Overlapping pair projectors on a graph of eight sites and eight bonds

Each site has d states, and Pᵢⱼ projects two sites on the pair state (i,j) = Σₖ|kk⟩/√d. Enclose the lowest eigenvalue E₀ of
  (a) H = −2P₁₂ − P₂₃ − 2P₃₄ − 2P₃₅ − 2P₄₆ − 2P₅₇ − P₆₈ − P₇₈, with d = 4
  (b) H = −2P₁₂ − 3P₂₃ − 2P₃₄ − 2P₃₅ − 2P₄₆ − 2P₅₇ − 2P₆₈ − 2P₇₈, with d = 3
  (c) H = −4P₁₂ − 3P₂₃ − 2P₃₄ − 2P₃₅ − 2P₄₆ − 2P₅₇ − 2P₆₈ − 4P₇₈, with d = 3

Bounds, including intermediate ones, are rounded outwards (lower ones down, upper ones up). Percentages come from the rounded numbers as printed.

(a) Giving each term its own lowest eigenvalue, E₀ ≥ −13. Two projectors that share a site obey PP′P = P/d², so their ranges overlap by 1/d. Divide each bond's coupling into weights w for its two ends. Around one site, Σ wP is then at most the top eigenvalue of the Gram matrix with diagonal w and other entries √(ww′)/d. That matrix is diagonal plus rank one, so a number λ, no less than any w, is at least that eigenvalue if Σ w/(dλ − (d − 1)w) ≤ 1. Split −H into the left sides of
  2P₁₂ + P₂₃ ≤ 2.12, as 2/2.48 + 1/5.48 ≤ 0.9890
  P₃₄ + P₃₅ ≤ 1.25, as 1/2 + 1/2 = 1
  P₃₄ + P₄₆ ≤ 1.25, as 1/2 + 1/2 = 1
  P₃₅ + P₅₇ ≤ 1.25, as 1/2 + 1/2 = 1
  P₄₆ + P₆₈ ≤ 1.25, as 1/2 + 1/2 = 1
  P₅₇ + P₇₈ ≤ 1.25, as 1/2 + 1/2 = 1
So E₀ ≥ −8.37.

For an upper bound, take 2a + 2b + c with a = (1,2)(3,4)(5,7)(6,8), b = (1,2)(3,5)(4,6)(7,8), c = (1,2)(3,8)(4,6)(5,7). Two such products, drawn together, form loops, and overlap by d^(loops − pairs). Pᵢⱼ multiplies that by 1 if i and j are an odd number of steps apart on a loop, by 1/d if an even number, and by 1/d² if on different loops. So
  ⟨a|H|a⟩ = −(7 + 6/16) = −59/8
  ⟨a|b⟩ = 1/16, ⟨a|H|b⟩ = −(1/16)(12 + 1/16) = −193/256
  ⟨a|c⟩ = 1/4, ⟨a|H|c⟩ = −(1/4)(9 + 4/16) = −37/16
  ⟨b|H|b⟩ = −(7 + 6/16) = −59/8
  ⟨b|c⟩ = 1/4, ⟨b|H|c⟩ = −(1/4)(9 + 4/16) = −37/16
  ⟨c|H|c⟩ = −(6 + 7/16) = −103/16
and ⟨H⟩ = [4·(−59/8) + 8·(−193/256) + 4·(−37/16) + 4·(−59/8) + 4·(−37/16) − 103/16]/[4 + 8·(1/16) + 4·(1/4) + 4 + 4·(1/4) + 1] = −2879/368 ≤ −7.8233.

Hence −8.37 ≤ E₀ ≤ −7.8233, a gap of 7.8% of the trial energy's depth below the spectrum's mean (at −13/16).

(b) Term by term, E₀ ≥ −17. Split −H into the left sides of
  2P₁₂ + (3/2)P₂₃ ≤ 2.38, as 2/3.14 + 1.5/4.14 ≤ 0.9993
  (3/2)P₂₃ + 2P₃₄ + 2P₃₅ ≤ 3.09, as 1.5/6.27 + 2/5.27 + 2/5.27 ≤ 0.9983
  2P₄₆ + 2P₆₈ ≤ 8/3, as 2/4 + 2/4 = 1
  2P₅₇ + 2P₇₈ ≤ 8/3, as 2/4 + 2/4 = 1
So E₀ ≥ −3241/300 ≥ −10.8034.

For an upper bound, take 2a + 2b + c with a = (1,2)(3,4)(5,7)(6,8), b = (1,2)(3,5)(4,6)(7,8), c = (1,4)(2,3)(5,7)(6,8). So
  ⟨a|H|a⟩ = −(8 + 9/9) = −9
  ⟨a|b⟩ = 1/9, ⟨a|H|b⟩ = −(1/9)(14 + 3/9) = −43/27
  ⟨a|c⟩ = 1/3, ⟨a|H|c⟩ = −(1/3)(11 + 6/9) = −35/9
  ⟨b|H|b⟩ = −(8 + 9/9) = −9
  ⟨b|c⟩ = 1/27, ⟨b|H|c⟩ = −(1/27)(17) = −17/27
  ⟨c|H|c⟩ = −(7 + 10/9) = −73/9
and ⟨H⟩ = [4·(−9) + 8·(−43/27) + 4·(−35/9) + 4·(−9) + 4·(−17/27) − 73/9]/[4 + 8·(1/9) + 4·(1/3) + 4 + 4·(1/27) + 1] = −2995/307 ≤ −9.7557.

Hence −10.8034 ≤ E₀ ≤ −9.7557, a gap of 13% of the trial energy's depth below the spectrum's mean (at −17/9). Numerically (uncertified) E₀ ≈ −10.2551, so the lower bound has 52% of the slack.

(c) Term by term, E₀ ≥ −21. Split −H into the left sides of
  4P₁₂ + 2P₂₃ ≤ 4.38, as 4/5.14 + 2/9.14 ≤ 0.9971
  P₂₃ + (3/2)P₃₄ + 2P₃₅ ≤ 2.62, as 1/5.86 + 1.5/4.86 + 2/3.86 ≤ 0.9975
  (1/2)P₃₄ + (1/2)P₄₆ ≤ 2/3, as 0.5/1 + 0.5/1 = 1
  (3/2)P₄₆ + P₆₈ ≤ 1.73, as 1.5/2.19 + 1/3.19 ≤ 0.9985
  2P₅₇ + (5/2)P₇₈ ≤ 3.04, as 2/5.12 + 2.5/4.12 ≤ 0.9975
  P₆₈ + (3/2)P₇₈ ≤ 1.73, as 1/3.19 + 1.5/2.19 ≤ 0.9985
So E₀ ≥ −85/6 ≥ −14.1667.

For an upper bound, take 4a + b + c with a = (1,2)(3,5)(4,6)(7,8), b = (1,5)(2,3)(4,6)(7,8), c = (1,2)(3,4)(5,7)(6,8). So
  ⟨a|H|a⟩ = −(12 + 9/9) = −13
  ⟨a|b⟩ = 1/3, ⟨a|H|b⟩ = −(1/3)(15 + 6/9) = −47/9
  ⟨a|c⟩ = 1/9, ⟨a|H|c⟩ = −(1/9)(18 + 3/9) = −55/27
  ⟨b|H|b⟩ = −(9 + 12/9) = −31/3
  ⟨b|c⟩ = 1/27, ⟨b|H|c⟩ = −(1/27)(21) = −7/9
  ⟨c|H|c⟩ = −(10 + 11/9) = −101/9
and ⟨H⟩ = [16·(−13) + 8·(−47/9) + 8·(−55/27) − 31/3 + 2·(−7/9) − 101/9]/[16 + 8·(1/3) + 8·(1/9) + 1 + 2·(1/27) + 1] = −976/73 ≤ −13.3698.

Hence −14.1667 ≤ E₀ ≤ −13.3698, a gap of 7.2% of the trial energy's depth below the spectrum's mean (at −7/3). Numerically E₀ ≈ −13.6687, so the lower bound has 62% of the slack.